Is Seidl's plan optimal for two electrons with a softened Coulomb repulsion?

On a continuous line, the unit cells from x = 0 to 7 have constant densities ρ = A 0.1, B 0.1, C 0.1, D 0.2, E 0.4, F 0.7, G 0.4. Pairs at distance d repel with w = 1/√(d² + 42.25). V is the least mean repulsion of any plan, a joint distribution of the 2 positions with density ρ.

Bounds on V are rounded outwards (lower ones down, upper ones up), and percentages come from the printed numbers. Numbers after “at least” are rounded down, and those after “within” up, as is the constant κ.

With ∫xρ = 9.4 and ∫x²ρ ≈ 49.67, the mean d² of a pair is at most 2(49.67 − 88.36/2) ≈ 11.0, which would need a fixed centre of mass. As w is falling and convex in d², V ≥ 0.137.

The running totals of ρ are 0.1, 0.2, 0.3, 0.5, 0.9, 1.6, 2. Seidl's plan puts particles where they reach t and t + 1, for t uniform in (0, 1), moving linearly through
t | positions | repulsion, at the unrounded positions
0 | 0, 5.14 | 0.121
0.1 | 1, 5.29 | 0.128
0.2 | 2, 5.43 | 0.136
0.3 | 3, 5.57 | 0.143
0.5 | 4, 5.86 | 0.148
0.6 | 4.25, 6 | 0.149
0.9 | 5, 6.75 | 0.149
1 | 5.14, 7 | 0.148
Integrating over t gives V ≤ 0.14297999. The plan would be optimal if w were convex in d, but w is concave below d ≈ 4.60. The tangent at d = 8.27 stays under w down to 0, and using it on that stretch makes w convex and gives V ≥ 0.13617150. The two differ because neighbours come within 1.75.

A plan on cell centres becomes a continuous one, with the same distances, when all particles slide together across their cells. This one gives V ≤ 0.14149:
probability | cells | d | repulsion, rounded
0.1 | AG | 6 | 0.11305
0.1 | BG | 5 | 0.12194
0.1 | CG | 4 | 0.13102
0.1 | DF | 2 | 0.14704
0.1 | DG | 3 | 0.13969
0.4 | EF | 1 | 0.15206
0.1 | FF | 0 | 0.15385

For a lower bound, take any plan and round each coordinate up or down at random, independently and without bias, to a mesh of spacing h. That adds a variance of h²/6 on average, so if w″ ≤ κ the repulsion rises by at most κh²/6 for each pair. Here w″ peaks at d² = 63.375, and κ = 0.000737 suffices. Whatever the plan, each cell's weight goes equally to its ends, giving node occupations m. So for any potential u on the nodes, the rounded plan costs at least the mesh bound, Σmu + min(repulsion − Σu), minimized over all their configurations. For h = 1, with an optimal u rounded:
x = 0, 1, 2, 3, 4, 5, 6, 7: m = 0.05, 0.1, 0.1, 0.15, 0.3, 0.55, 0.55, 0.2; u = 0, 0.00866, 0.01756, 0.02664, 0.034, 0.03901, 0.03722, 0.02856
Rounded down, Σmu is 0.064456 and the minimum is 0.075822, with particles at 2 and 7.

Finer meshes, with upper bounds from sliding plans across cells of side h (the best of which stands for V in gap/V), give
h | nodes | mesh bound | κh²/6, rounded up | V ≥ | V ≤ | gap/V | time
1 | 8 | 0.14027 | 0.00013 | 0.14014 | 0.14149 | 0.96% | 0.01 s
1/2 | 15 | 0.14074 | 0.00004 | 0.14070 | 0.14103 | 0.23% | 0.01 s
1/4 | 29 | 0.140838 | 0.000008 | 0.140830 | 0.140912 | 0.058% | 0.01 s
1/8 | 57 | 0.1408654 | 0.0000020 | 0.1408634 | 0.1408831 | 0.014% | 0.02 s
1/16 | 113 | 0.1408718 | 0.0000005 | 0.1408713 | 0.1408763 | 0.0035% | 0.04 s
1/32 | 225 | 0.14087335 | 0.00000012 | 0.14087323 | 0.14087446 | 0.00087% | 0.09 s

In the finest mesh plan, particles can coincide, and the centre of mass has variance 0.27, against 0.95 in Seidl's. A particle's mean distance to its nearest neighbour, by its cell, is (uncertified)
cell | A | B | C | D | E | F | G
Seidl's plan | 4.71 | 3.86 | 3.00 | 2.21 | 1.76 | 2.80 | 1.76
mesh plan | 5.91 | 5.21 | 4.26 | 2.53 | 1.07 | 0.96 | 4.56

The best of these bounds are 0.14087323 ≤ V ≤ 0.14087446, so Seidl's plan is too high by at least 1.4%. Changing the range in w = 1/√(d² + s), and taking the better of the mesh h = 1/16 and the bounds from Seidl's plan:
s | V ≥ | V ≤ | Seidl's plan | which is
4 | 0.324204 | 0.324257 | 0.324719 | too high by at least 0.14%
16 | 0.20899 | 0.20901 | 0.21222 | too high by at least 1.5%
110.25 | 0.091523 | 0.091526 | 0.092372 | too high by at least 0.92%
380.25 | 0.0506357 | 0.0506361 | 0.0508091 | too high by at least 0.34%